Density-matrix bounds for MgH₂⁻ as the Mg–H1 bond stretches, (5e, 6o)

The model geometry is C2v, with these bond lengths in Å: each Mg–H 1.81. Angle: H1–Mg–H2 119°. From there Mg–H1 is set to r = 1.5, 1.81, 2.2, 2.6, 3.1, 3.6 and 4.5 Å, the pieces moving rigidly. At each point H is the Coulomb Hamiltonian of 5 electrons in the 6 natural orbitals of a ²A′ CASSCF/cc-pVDZ solution, with 5 inner orbitals (4 a′, 1 a″) kept full. This finite model is defined by its integrals in double precision, and its lower bounds say nothing about the continuum.

Orbitals at 1.81 Å (Cs labels; main atomic weights; outer means beyond the valence shells):
1 (a′): σ(Mg–H); H1 1s 44%, Mg 3s 35%
2 (a′): σ(Mg–H); H2 1s 56%, H1 1s 30%
3 (a′): on Mg; Mg 3p 49%, Mg 3s 36%
4 (a′): σ*(Mg–H); Mg 3p 40%, Mg 3s 25%
5 (a′): σ*(Mg–H); Mg 3p 75%, H2 1s 8%, non-valence 12%
6 (a″): outer H2 p

E(r) is H's lowest doublet eigenvalue, in millihartree (mEh) from −200.714 hartree. The correlation energy will mean its depth below Φ, the high-spin determinant of these orbitals with most weight in that state. How do the lower bounds hold up along this path, and what do they prove about its shape?

Energy bounds are rounded outwards (lower ones down, upper ones up). The gaps and percentages that follow come from the printed numbers, and are rounded up where marked ≤.

⟨H⟩ is linear in the one- and two-electron density matrices (the moments), so its minimum under conditions that every state obeys is a lower bound, here certified in interval arithmetic. The minimizing moments are called the optimum. With annihilators a, occupations n = a†a and their total N, ⟨B†B⟩ ≥ 0 for any linear combination B of monomials aa (D), a†a† (Q) or a†a (G). For aaa (T1) or a†aa (T2), the three-electron terms cancel in ⟨B†B + BB†⟩ ≥ 0. With S_z = S = 1/2, the sum rules are ⟨X(N↑ − 3)⟩ = ⟨X(N↓ − 2)⟩ = ⟨XS₊⟩ = 0 for X = 1 or a†a.

Full CI gives the trial state Ψ (²A′), which is numerically exact, so the gaps below are the lower bounds' own slack.
r | natural occupations | weight of Φ | correlation energy | E ≤
1.5 Å | 1.98 1.97 1.00 0.03 0.02 0.00 | 0.97 | 33.1 | −15.722
1.81 Å | 1.98 1.97 1.00 0.03 0.02 0.00 | 0.97 | 34.0 | −33.680
2.2 Å | 1.97 1.96 1.00 0.04 0.02 0.00 | 0.96 | 37.3 | −25.896
2.6 Å | 1.97 1.94 1.00 0.06 0.02 0.01 | 0.95 | 41.5 | −9.900
3.1 Å | 1.97 1.91 1.01 0.09 0.03 0.01 | 0.93 | 46.8 | 9.193
3.6 Å | 1.97 1.88 1.01 0.11 0.03 0.01 | 0.92 | 52.5 | 24.645
4.5 Å | 1.97 1.82 1.01 0.17 0.03 0.00 | 0.85 | 66.3 | 43.768

Lower bounds, with each gap as a share of the correlation energy:
r | DQ | DQG | DQG+T1 | DQG+T1+T2
1.5 Å | −25.50 (30%) | −16.045 (0.98%) | −15.777 (0.17%) | −15.724 (≤ 0.0061%)
1.81 Å | −43.09 (28%) | −34.045 (1.1%) | −33.743 (0.19%) | −33.681 (≤ 0.0030%)
2.2 Å | −34.92 (24%) | −26.316 (1.1%) | −25.972 (0.20%) | −25.898 (≤ 0.0054%)
2.6 Å | −18.57 (21%) | −10.390 (1.2%) | −9.992 (0.22%) | −9.902 (≤ 0.0049%)
3.1 Å | 0.54 (18%) | 8.620 (1.2%) | 9.068 (0.27%) | 9.191 (≤ 0.0043%)
3.6 Å | 15.73 (17%) | 23.991 (1.2%) | 24.473 (0.33%) | 24.642 (0.0057%)
4.5 Å | 33.20 (16%) | 42.816 (1.4%) | 43.461 (0.46%) | 43.761 (0.011%)
mean seconds | 0.3 | 0.5 | 0.8 | 4.9

Next is the DQG optimum, uncertified. An eigenvalue is the least value of a condition's mean square over B with coefficients of norm 1 (– if above −10⁻⁵).
r | DQG gap | largest difference from Ψ's occupations | T1 eigenvalue | T2 eigenvalue | gap closed by T1
1.5 Å | 0.323 | 0.0004 | −0.00074 | −0.0018 | 83%
1.81 Å | 0.365 | 0.0005 | −0.00074 | −0.0019 | 83%
2.2 Å | 0.420 | 0.0009 | −0.00095 | −0.0021 | 82%
2.6 Å | 0.490 | 0.0013 | −0.0012 | −0.0026 | 81%
3.1 Å | 0.573 | 0.0019 | −0.0017 | −0.0035 | 78%
3.6 Å | 0.654 | 0.0024 | −0.0022 | −0.0046 | 74%
4.5 Å | 0.952 | 0.0050 | −0.0050 | −0.0082 | 68%

At 1.81 Å, Ψ has the leading weights |221000⟩ 0.970, |111110⟩ 0.0088, |201200⟩ 0.0044 (digits are occupations of that point's natural orbitals, in order). The DQG optimum violates T1, for example on orbitals 1 [σ(Mg–H)], 3 [on Mg] and 4 [σ*(Mg–H)]. Take B₁ = a₄↓a₃↑a₁↑ and B₂ = a₃↓a₃↑a₁↑ (braces are anticommutators).
rounded mean of | Ψ | DQG
{B₁†, B₁} = n₁↑n₃↑n₄↓ + (1−n₁↑)(1−n₃↑)(1−n₄↓) = 1 − n₁↑ − n₃↑ − n₄↓ + n₁↑n₃↑ + n₁↑n₄↓ + n₃↑n₄↓ | 0.00701 | 0.00570
{B₂†, B₂} = n₁↑n₃↑n₃↓ + (1−n₁↑)(1−n₃↑)(1−n₃↓) | 0.00210 | 0.00234
{B₁†, B₂} = [n₁↑n₃↑ − (1−n₁↑)(1−n₃↑)]a†₄↓a₃↓ = −(1 − n₁↑ − n₃↑)a†₄↓a₃↓ | −0.00376 | −0.00399
In the last column the cross term's size exceeds the Cauchy–Schwarz limit √(0.00570×0.00234) = 0.00365. For B = 2B₁ + 3B₂, ⟨B†B + BB†⟩ = 4×0.00570 + 9×0.00234 − 12×0.00399 = −0.00402, against 0.00182 in Ψ. Alone, this 2×2 block gives E ≥ −34.039, closing 1.6% of the gap.

That optimum also violates T2, for example on orbitals 1, 2 [σ(Mg–H)]. For B = a†₂↑a₂↓a₁↓, {B†, B} = n₁↓(1−n₂↑)n₂↓ + (1−n₁↓)n₂↑(1−n₂↓) = n₂↑ − n₁↓n₂↑ + n₁↓n₂↓ − n₂↑n₂↓ has the mean 0.0001 in Ψ, but −0.0003 in that optimum. Alone, this inequality gains next to nothing.

At 4.5 Å, where the DQG gap is largest in mEh, Ψ has the leading weights |221000⟩ 0.846, |211100⟩ 0.092, |201200⟩ 0.030. The DQG optimum violates T2, for example on orbitals 2 [σ(Mg–H1)], 3, 4 [σ*(Mg–H1)] and 5 [σ*(Mg–H2)]. Take B₁ = a†₂↓a₅↑a₄↑, B₂ = a†₃↓a₅↑a₃↑ and B₃ = a†₅↓a₅↑a₃↑.
rounded mean of | Ψ | DQG
{B₁†, B₁} = (1−n₂↓)n₄↑n₅↑ + n₂↓(1−n₄↑)(1−n₅↑) = n₂↓ − n₂↓n₄↑ − n₂↓n₅↑ + n₄↑n₅↑ | 0.8496 | 0.8564
{B₂†, B₂} = n₃↑(1−n₃↓)n₅↑ + (1−n₃↑)n₃↓(1−n₅↑) | 0.0714 | 0.0679
{B₃†, B₃} = n₃↑n₅↑(1−n₅↓) + (1−n₃↑)(1−n₅↑)n₅↓ | 0.0018 | 0.0000
{B₁†, B₂} = −[n₅↑ + (1−n₅↑)]a†₃↓a†₄↑a₃↑a₂↓ = −a†₃↓a†₄↑a₃↑a₂↓ | 0.2303 | 0.2292
{B₁†, B₃} = [n₅↑ + (1−n₅↑)]a†₄↑a†₅↓a₃↑a₂↓ = a†₄↑a†₅↓a₃↑a₂↓ | −0.0032 | 0.0059
{B₂†, B₃} = −[n₃↑n₅↑ − (1−n₃↑)(1−n₅↑)]a†₅↓a₃↓ = (1 − n₃↑ − n₅↑)a†₅↓a₃↓ | −0.0044 | −0.0022
For B = B₁ − 3B₂ − 6B₃, the last column gives ⟨B†B + BB†⟩ = 0.8564 + 9×0.0679 + 36×0.0000 − 6×0.2292 − 12×0.0059 − 36×0.0022 = −0.0577, against 0.0552 in Ψ. Alone, this 3×3 block gives E ≥ 42.832, closing 1.7% of the gap.

That optimum also violates T1, for example on orbitals 1 [σ(Mg–H2)], 2 [σ(Mg–H1)], 3, 4 [σ*(Mg–H1)] and 5 [σ*(Mg–H2)]. Take B₁ = a₅↑a₄↑a₂↓ and B₂ = a₅↑a₃↑a₁↓.
rounded mean of | Ψ | DQG
{B₁†, B₁} = n₂↓n₄↑n₅↑ + (1−n₂↓)(1−n₄↑)(1−n₅↑) = 1 − n₂↓ − n₄↑ − n₅↑ + n₂↓n₄↑ + n₂↓n₅↑ + n₄↑n₅↑ | 0.0168 | 0.0208
{B₂†, B₂} = n₁↓n₃↑n₅↑ + (1−n₁↓)(1−n₃↑)(1−n₅↑) | 0.0016 | 0.0002
{B₁†, B₂} = [n₅↑ + (1−n₅↑)]a†₂↓a†₄↑a₃↑a₁↓ = a†₂↓a†₄↑a₃↑a₁↓ | 0.0019 | 0.0052
In the last column the cross term's size exceeds the Cauchy–Schwarz limit √(0.0208×0.0002) = 0.0020. For B = B₁ − 3B₂, ⟨B†B + BB†⟩ = 0.0208 + 9×0.0002 − 6×0.0052 = −0.0086, against 0.0198 in Ψ. Alone, this 2×2 block gives E ≥ 42.818, closing 0.2% of the gap.

One point's lower bound and another's upper bound enclose E(4.5 Å) − E(1.81 Å), which the trial energies put at 77.448.
conditions | at least | at most | width over that
DQG | 42.816 − (−33.680) = 76.496 | 43.768 − (−34.045) = 77.813 | 1.7%
DQG+T1 | 43.461 − (−33.680) = 77.141 | 43.768 − (−33.743) = 77.511 | 0.48%
DQG+T1+T2 | 43.761 − (−33.680) = 77.441 | 43.768 − (−33.681) = 77.449 | 0.010%
DQG proves that 1.81 Å is the lowest of these points in this orbital space, whereas DQ cannot rule out 2.2 Å.